A moment bootstrap for the extended Hubbard model of poly(vinylidene sulfide)

An infinite chain of C2H2S units is modelled by one π orbital on each of the sites A, B (carbon); C (sulfur). Each cell's bonds, with the far end's cell offset in brackets, are of two types:
  α: A–B, with t = 2.6
  β: A–C, C–A(1), with t = 1.7
Coordination numbers are 3 for A, 1 for B, and 2 for C.

  H = Σ_bonds [−t T_ij + V q_i q_j] + Σ_sites (U/2) q_i²,

with T_ij = Σ_σ (c†_iσ c_jσ + h.c.) and q_i = n_i − Z_i. Here V = 5 and U = 11; Z = 1 on A and B; Z = 2 on C. Energies are in eV. There are n = 4/3 electrons per site, or 4 per cell, and e is the ground-state energy per site. Which families of operators raise the lower bound on e most?

Bounds on e are rounded outwards (lower ones down, upper ones up). Gaps and percentages come from the rounded bounds.

For any operators O_a, the matrix ⟨O_a† O_b⟩ is positive semidefinite. The expectation values (moments) of a ground state averaged over the symmetries of H obey this. So the least energy of all symmetric moments that do, and that have the given density, is a lower bound, which a sum of squares certifies. Sites are named by position, so B1 is site B of cell 1. The equations of motion
  [c↑(A1), H] = −1.7 [c↑(C0) + c↑(C1)] + 11(n↓(A1) − ½) c↑(A1) − 2.6 c↑(B1) + 5 [q(C0) + q(B1) + q(C1)] c↑(A1),
  [c↑(B0), H] = −2.6 c↑(A0) + 11(n↓(B0) − ½) c↑(B0) + 5 q(A0) c↑(B0),
  [c↑(C0), H] = −1.7 [c↑(A0) + c↑(A1)] − 11 c↑(C0) + 11(n↓(C0) − ½) c↑(C0) + 5 [q(A0) + q(A1)] c↑(C0)
suggest which O to try.

Positive density matrices on single bonds, kept throughout, give e ≥ −1.87789. At that optimum the amplitudes g = ⟨c†_i↑ c_j↑⟩ around site A have Σg² = 0.375² + 2 × 0.241² ≈ 0.257, above Pauli's limit ⟨n↑⟩(1 − ⟨n↑⟩) = 0.625 × 0.375 ≈ 0.234. Operators are taken from windows: those of radius 0 to 4, counted in bonds, around the site B0 hold 1, 2, 4, 6 and 10 sites. Taking as O every c_i and c†_i in the largest window gives −1.71693. That optimum has Σg² = 0.3665² + 2 × 0.1938² ≈ 0.209. The site is empty, spin up, spin down or doubly occupied with probabilities 0.080, 0.312, 0.312 and 0.296, for which Cauchy–Schwarz allows 0.312(√0.080 + √0.296)² ≈ 0.213. Adding b_iσ = (2n_i,−σ − 1)c_iσ gives −1.59367. With windows of radius 0, 1, 2, 3 and 4 this bound is −1.87789, −1.87789, −1.71495, −1.62646 and −1.59367.

Upper bounds come from trial states. Uncorrelated sites, filled at random so as to minimize just the on-site terms, have energy 0. A Hartree–Fock state in a doubled cell (local spins up to 0.28, hardly any net spin) gives e ≤ −0.98933. Matrix-product states of bond dimension 16 and 40 give e ≤ −1.24098 and −1.24100. A gap is the distance from a lower bound to −1.24100, relative to the energy 1.24100 gained over the uncorrelated sites.

Each round now tries every remaining family and keeps the best. One-site operators fill the window of radius 4, and the others that of radius 3, which has 5 bonds. Here a pair i, j is a bond; a triple i, j, k is any three connected sites; l is two bonds from i; ñ_i = n_i − 1; S is the spin. Adjoints and all spin components are included. The 4-site ρ is the density matrix of the sites C0 A1 B1 C1. A ground state also has ⟨[H, O]⟩ = 0, which is tried for number-conserving O of low degree whose equation needs no new moments. Each entry is the rise of the rounded lower bound, in percent of the distance 0.35267 from −1.59367 to the upper bound, and 0 stands for anything under 0.05.
family | new moments at first | round 1 | round 2 | round 3 | round 4
{n_i, n_i², S_i, c†_i c_j} | 129 | 76.5 | 4.7 | kept | kept
{c_i c_i, c_i c_j} | 41 | 27.3 | 0 | 0 | 0
ñ_i c_j | 83 | 75.9 | 2.7 | 1.0 | 0.5
S_i c_j | 94 | 40.3 | 1.4 | 0.6 | 0.2
c†_i c_j c_j | 82 | 12.3 | 0.3 | 0.3 | 0
S_i S_j | 15 | 0 | 0 | 0.9 | 0.2
{c†_i b_j, b†_i b_j} | 133 | 15.1 | 0 | 2.0 | kept
S_i b_j | 94 | 26.5 | 0.3 | 0.1 | 0
ñ_i ñ_j c_k | 283 | 0.3 | 1.1 | 0.4 | 0.1
c†_i c_l | 30 | 0 | 0 | 0.9 | 1.3
S_i c_l | 107 | 5.3 | 0.3 | 0.1 | 0
S_i S_l | 19 | 0 | 0 | 0.7 | 0.1
4-site ρ | 491 | 88.5 | kept | kept | kept
⟨[H, O]⟩ = 0 | 0 | no equations | 0 | 1.0 | 0.9
Once {n_i, n_i², S_i, c†_i c_j} is in, the gain from {c†_i b_j, b†_i b_j} grows from 0% to 2.0%. Once {n_i, n_i², S_i, c†_i c_j} is in, the gain from ⟨[H, O]⟩ = 0 grows from 0% to 1.0%. Most of what ñ_i c_j offered in round 1 is also supplied by 4-site ρ. Most of what {n_i, n_i², S_i, c†_i c_j} offered in round 1 is also supplied by 4-site ρ.

In the ladder each row adds to those above it. The last columns are some uncertified means at one optimum. Sums and limits use their unrounded values.
added | moments | largest matrix | seconds for this solve alone | lower bound | gap | q_i² on A | q_i² on C | T_ij on α | T_ij on β | q_i q_j on β | Σg² | its Cauchy–Schwarz limit
bonds only | 26 | 4 | <0.1 | −1.87789 | 51% | 0.391 | 0.335 | 1.499 | 0.965 | −0.322 | 0.257 | 0.210
c_i | 40 | 10 | <0.1 | −1.71693 | 38% | 0.376 | 0.296 | 1.466 | 0.775 | −0.296 | 0.209 | 0.213
b_i | 75 | 20 | 0.1 | −1.59367 | 28% | 0.387 | 0.308 | 1.450 | 0.702 | −0.300 | 0.193 | 0.218
4-site ρ | 566 | 36 | 4 | −1.28173 | 3.3% | 0.327 | 0.106 | 1.610 | 0.459 | −0.075 | 0.188 | 0.217
{n_i, n_i², S_i, c†_i c_j} | 671 | 36 | 5 | −1.26529 | 2.0% | 0.322 | 0.110 | 1.613 | 0.457 | −0.066 | 0.189 | 0.215
{c†_i b_j, b†_i b_j} | 944 | 61 | 7 | −1.25816 | 1.4% | 0.315 | 0.107 | 1.627 | 0.436 | −0.063 | 0.189 | 0.213
c†_i c_l | 1064 | 71 | 7 | −1.25360 | 1.0% | 0.312 | 0.104 | 1.625 | 0.431 | −0.059 | 0.188 | 0.212
all the others at once | 1948 | 85 | 17 | −1.24742 | 0.52% | 0.306 | 0.099 | 1.633 | 0.415 | −0.053 | 0.188 | 0.210

From the bound −1.25360 after round 4, leaving out {n_i, n_i², S_i, c†_i c_j} costs 0.02813; {c†_i b_j, b†_i b_j} costs 0.00864; 4-site ρ costs 0.00667; c†_i c_l costs 0.00456; c_i costs 0.00056; b_i costs 0.00053.

The gap 0.00642 of the best bound splits among the terms of H by the difference of their uncertified means:
term | coefficient per site | mean in the bound | in the best trial state | part of the gap
q_i² on A | 11/6 | 0.30603 | 0.30032 | −0.01047
q_i² on B | 11/6 | 0.24574 | 0.24955 | 0.00699
q_i² on C | 11/6 | 0.09851 | 0.08853 | −0.01830
T_ij on α bonds | −13/15 | 1.63260 | 1.64926 | −0.01444
q_i q_j on α bonds | 5/3 | −0.22632 | −0.23014 | −0.00637
T_ij on β bonds | −17/15 | 0.41540 | 0.40036 | 0.01705
q_i q_j on β bonds | 10/3 | −0.05300 | −0.04343 | 0.03190
These approximate parts add up to 0.00636.

Result: −1.24742 ≤ e ≤ −1.24100 eV, a gap of 0.52%. The best mean-field energy found, −0.98933, is too high by 0.25167 to 0.25809.